Completing the square for H₅⁴⁺ as a piece of the diamond lattice

Nuclei 1–5, each of charge 1, are fixed at (0,2,1), (1,1,0), (2,0,1), (3,1,2) and (4,2,1), in units of 1.5/√3. An electron in ℝ³, at distances r₁, …, r₅ from them, has H = −½Δ − 1/r₁ − … − 1/r₅ in atomic units. We bound its ground energy E from below by an inequality that holds point by point.

Bounds are rounded outwards (lower ones down, upper ones up). Gaps, and the percentages of them closed, come from the printed numbers.

For any real vector field F, ‖∇ψ + Fψ‖² ≥ 0 shows that E is at least the infimum of W = V + ½div F − ½|F|², V being H's potential. With unit vectors uᵢ pointing away from the nuclei, div uᵢ = 2/rᵢ. So F = u₁ + u₂ + u₃ + u₄ + u₅ cancels V exactly, but reaches |F| = 5 far away and proves only E ≥ −12.5.

The point group C₂ makes the sites within {1,5} and {2,4} equivalent. The distances are
site | to 1 | to 2 | to 3 | to 4 | to 5
1 | 0 | 1.5 | 2.45 | 2.87 | 3.46
2 | 1.5 | 0 | 1.5 | 2.45 | 2.87
3 | 2.45 | 1.5 | 0 | 1.5 | 2.45

Keep those cusps but let F = Σ fᵢuᵢ weaken with tᵢ = rᵢ/(rᵢ + 2). Then V + ½div F = Σ [(fᵢ − Zᵢ)/rᵢ + ½uᵢ·∇fᵢ], Zᵢ being the charges. Tuning the coefficients, and then searching among round ones nearby, gives
f₁ = 1 − 0.9t₁ − 1.6t₁² + 1.3t₁t₂ + 0.8t₁t₃ − 0.8t₁t₄ + 0.6t₁t₅,
f₂ = 1 − 2.6t₂ − 3t₂² + 0.8t₂t₁ + 0.8t₂t₃ + 2.4t₂t₄ + 0.1t₂t₅,
f₃ = 1 − 1.6t₃ − 1.4t₃² + 1.2t₃(t₁+t₅) + 1.1t₃(t₂+t₄),
and the others by symmetry. Far away every t is 1, so Σ fᵢ = 2×0.4 + 2×(−0.5) + 2.6 = 2.4 and W = −2.88. At some nearer points, in floating point, with W from the two rounded columns before it:
point | all tᵢ | all fᵢ | V + ½div F | ½F² | W
centroid | 0.48 0.38 0.34 0.38 0.48 | 0.56 0.19 0.97 0.19 0.56 | −2.807 | 0.187 | −2.994
midway 1–2 | 0.27 0.27 0.49 0.56 0.61 | 0.82 0.62 0.85 −0.53 0.51 | −2.318 | 0.190 | −2.508
midway 2–3 | 0.49 0.27 0.27 0.49 0.56 | 0.44 0.57 1.03 −0.30 0.51 | −2.606 | 0.072 | −2.678
midway 1–3 | 0.38 0.30 0.38 0.49 0.58 | 0.67 0.50 0.96 −0.25 0.48 | −2.613 | 0.282 | −2.895
midway 2–4 | 0.49 0.38 0.30 0.38 0.49 | 0.53 0.19 1.00 0.19 0.53 | −2.843 | 0.138 | −2.981
At a nucleus W stays finite, but can depend on the direction of approach: −2.49 ± 0.46 at 1, −2.80 ± 0.13 at 2 and −2.74 ± 0.18 at 3. The lowest value that a search finds is −2.995, at the distances 3.6, 3.1, 2.7, 1.8, 0.27 from the nuclei. Points prove nothing between them, so interval arithmetic covers space, up to symmetry, with about 90000 boxes, and proves W ≥ −3 in all of them and beyond. Hence E ≥ −3.

W is concave in the coefficients, so tuning them is a convex problem. The proved floors below come from unrounded coefficients, tuned with a penalty on their size and a margin far away to spare boxes; the last column is the optimum without those, on sample points and uncertified. If ten million boxes give no proof, the penalty is raised, and the table counts only the last try. Gaps are measured from the top of −2.8423 ≤ E ≤ −2.8368, which 11 Sturmian shells give in 1.3 s.
terms in fᵢ | coefficients | E ≥ | gap/(−E) | boxes | time | optimum
tᵢ | 3 | −4.28 | 51% | 3000 | 0.4 s | −4.25
up to tᵢ² | 6 | −4.23 | 49% | 50000 | 0.3 s | −4.18
up to tᵢ⁴ | 12 | −3.25 | 15% | 100000 | 0.4 s | −3.22
up to tᵢ², tᵢtⱼ | 16 | −2.97 | 4.7% | 600000 | 2.5 s | −2.96
up to tᵢ³, tᵢtⱼ | 19 | −2.907 | 2.5% | 3000000 | 9.0 s | −2.905
up to tᵢ⁴, tᵢtⱼ, tᵢ²tⱼ, tᵢtⱼ² | 42 | −2.875 | 1.3% | 4000000 | 14 s | −2.870

From the optimum −4.18, two more powers of tᵢ close 71% of the gap, and the products tᵢtⱼ instead close 91%. Leaving out one product and its symmetric partners lowers the optimum −2.96 to −2.99 for t₂t₃ (1.5 apart), but widens the fourth row's optimal gap by under a fifth for t₁t₂ (1.5 apart), t₁t₃ (2.45 apart), t₁t₄ (2.87 apart), t₁t₅ (3.46 apart) or t₂t₄ (2.45 apart).